The order of the levels of a Woods–Saxon model of the protons in ¹⁴⁰Ce

In the continuum in three dimensions, H = −21∇² + V(r), in MeV and fm, with V(r) = −57/(1 + e^(1.5(r − 6.6))). The spin–orbit term −0.7(ℓ·s)V′/r is added, and so is the field of a uniformly charged ball of radius 6.6, which is 82/r outside it. The parameters are round model values. A level's label starts with its number of radial nodes plus one. In what order do the bound levels come, as 58 spin-½ particles fill them, and how short a proof does each step have?

Bounds are rounded outwards (lower ones down, upper ones up), and each staircase's heights away from the curve that it bounds, sometimes with an extra margin. Gaps between levels come from the printed numbers.

At a fixed energy ε, the reduced radial function obeys w″ = Qw, with Q = ℓ(ℓ + 1)/r² + (U − ε)/21 and U the whole potential. By Sturm's theorem its zeros count the sector's levels below ε, and raising Q can only remove zeros. So a staircase above Q can prove that one level is below ε, and a staircase below Q that the next is above. The table lists consecutive levels from a validated integration, leaving out the deepest, with the running number of states. It then gives the gap to the next level, between the middles of their intervals and relative to the lower one's binding energy, a separating ε, and the fewest steps found for the two staircases, with at most 60 each and round radii.

level | E between | states | gap | ε | steps
2s1/2 | −21.15 and −21.14 | 20 | 13% | −20 | 10 + 12
1f7/2 | −18.41 and −18.40 | 28 | 18% | −17 | 20 + 11
1f5/2 | −15.14 and −15.13 | 34 | 9.1% | – | none found
2p3/2 | −13.76 and −13.75 | 38 | 9.5% | – | none found
2p1/2 | −12.453 and −12.452 | 40 | 6.3% | – | none found
1g9/2 | −11.666 and −11.665 | 50 | 44% | −9 | 12 + 9
1g7/2 | −6.587 and −6.586 | 58 | 6.5% | – | none found
2d5/2 | −6.157 and −6.156 | 64 | 28% | – | none found
1h11/2 | −4.422 and −4.421 | 76 | 16% | – | none found
3s1/2 | −3.729 and −3.728 | 78 | – | – | –
In this model the 58 particles close the 1g7/2 shell, at least 0.429 below 2d5/2.

On a step of height ±k², let a be k times its length. Then y = w′/w becomes k(y + k tanh a)/(k + y tanh a) for +k², and k(y − k tan a)/(k + y tan a) for −k². w starts at zero, and the last step adds a zero if it's entered with y < −k. A wall is an infinitely high step, which starts w at zero or ends the count. Each row gives the radius where a step ends, its height (proved in interval arithmetic), a, the new y and the zeros so far. The proof itself uses unrounded a and y.

For 2s1/2 < −20, ℓ = 0 and ℓ·s = 0, and a staircase above Q must give at least two zeros:
r | height | a | y | zeros
4.7 | −0.874 | 4.394 | 0.3082 | 1
5.1 | −0.792 | 0.3560 | −0.02010 | 1
5.4 | −0.687 | 0.2487 | −0.2320 | 1
5.6 | −0.592 | 0.1539 | −0.3686 | 1
5.9 | −0.407 | 0.1914 | −0.5542 | 1
6.2 | −0.173 | 0.1248 | −0.7281 | 1
6.5 | 0.095 | 0.09247 | −0.8945 | 1
7 | 0.549 | 0.3705 | −1.104 | 1
7.8 | 1.068 | 0.8268 | −1.467 | 1
∞ | 1.33 | – | k ≈ 1.153 | 2

For 1f7/2 > −20, ℓ = 3 and ℓ·s = 3/2, and a staircase below Q must give no zeros:
r | height | a | y | zeros
2.3 | 1.359 | 2.681 | 1.177 | 0
2.85 | 0.552 | 0.4086 | 0.9077 | 0
3.3 | 0.163 | 0.1817 | 0.6982 | 0
3.7 | −0.071 | 0.1066 | 0.5230 | 0
4 | −0.201 | 0.1345 | 0.3993 | 0
4.4 | −0.323 | 0.2273 | 0.2304 | 0
5.7 | −0.405 | 0.8273 | −0.3313 | 0
6.1 | −0.29 | 0.2154 | −0.5189 | 0
6.4 | −0.087 | 0.08849 | −0.6459 | 0
6.8 | 0.132 | 0.1453 | −0.7983 | 0
7.3 | 0.477 | 0.3453 | −0.9236 | 0
∞ | 0.896 | – | k ≈ 0.9466 | 0

For 1f7/2 < −17, ℓ = 3 and ℓ·s = 3/2, and a staircase above Q must give at least one zero:
r | height | a | y | zeros
1.55 | wall | – | ∞ | 0
2.2 | 3.962 | 1.294 | 2.314 | 0
2.65 | 1.431 | 0.5383 | 1.487 | 0
3 | 0.647 | 0.2815 | 1.133 | 0
3.3 | 0.261 | 0.1533 | 0.9055 | 0
3.6 | 0.021 | 0.04347 | 0.7171 | 0
3.9 | −0.162 | 0.1207 | 0.5495 | 0
4.1 | −0.303 | 0.1101 | 0.4401 | 0
4.4 | −0.378 | 0.1844 | 0.2870 | 0
4.7 | −0.465 | 0.2046 | 0.1339 | 0
5.4 | −0.515 | 0.5023 | −0.2362 | 0
5.7 | −0.432 | 0.1972 | −0.3959 | 0
5.9 | −0.344 | 0.1173 | −0.5052 | 0
6.1 | −0.229 | 0.09571 | −0.6133 | 0
6.3 | −0.088 | 0.05933 | −0.7192 | 0
6.5 | 0.072 | 0.05367 | −0.8231 | 0
6.8 | 0.335 | 0.1736 | −0.9578 | 0
7.1 | 0.596 | 0.2316 | −1.090 | 0
7.7 | 1.007 | 0.6021 | −1.323 | 0
∞ | 1.315 | – | k ≈ 1.147 | 1

For 1f5/2 > −17, ℓ = 3 and ℓ·s = −2, and a staircase below Q must give no zeros:
r | height | a | y | zeros
2.2 | 1.436 | 2.636 | 1.211 | 0
2.75 | 0.532 | 0.4012 | 0.9119 | 0
3.2 | 0.112 | 0.1506 | 0.6835 | 0
3.6 | −0.133 | 0.1459 | 0.4939 | 0
4 | −0.295 | 0.2173 | 0.3115 | 0
5.4 | −0.414 | 0.9008 | −0.3107 | 0
5.7 | −0.291 | 0.1618 | −0.4402 | 0
6 | −0.147 | 0.1150 | −0.5586 | 0
6.4 | 0.051 | 0.09033 | −0.6926 | 0
6.9 | 0.37 | 0.3041 | −0.7727 | 0
∞ | 0.767 | – | k ≈ 0.8758 | 0

For 1g9/2 < −9, ℓ = 4 and ℓ·s = 2, and a staircase above Q must give at least one zero:
r | height | a | y | zeros
2.25 | wall | – | ∞ | 0
3.1 | 2.519 | 1.349 | 1.816 | 0
3.7 | 0.623 | 0.4736 | 1.074 | 0
4.1 | −0.015 | 0.04899 | 0.7470 | 0
4.5 | −0.291 | 0.2158 | 0.4823 | 0
4.9 | −0.486 | 0.2789 | 0.2360 | 0
5.7 | −0.608 | 0.6238 | −0.2670 | 0
6.1 | −0.446 | 0.2671 | −0.5050 | 0
6.4 | −0.25 | 0.1500 | −0.6852 | 0
6.8 | 0.076 | 0.1103 | −0.9008 | 0
7.4 | 0.557 | 0.4478 | −1.191 | 0
∞ | 1.024 | – | k ≈ 1.012 | 1

For 1g7/2 > −9, ℓ = 4 and ℓ·s = −5/2, and a staircase below Q must give no zeros:
r | height | a | y | zeros
2.7 | 1.311 | 3.091 | 1.150 | 0
3.3 | 0.398 | 0.3785 | 0.8306 | 0
3.8 | −0.044 | 0.1049 | 0.5707 | 0
4.2 | −0.269 | 0.2075 | 0.3747 | 0
5.6 | −0.435 | 0.9234 | −0.2841 | 0
6 | −0.289 | 0.2150 | −0.4539 | 0
6.3 | −0.059 | 0.07287 | −0.5461 | 0
6.7 | 0.161 | 0.1605 | −0.6156 | 0
∞ | 0.428 | – | k ≈ 0.6542 | 0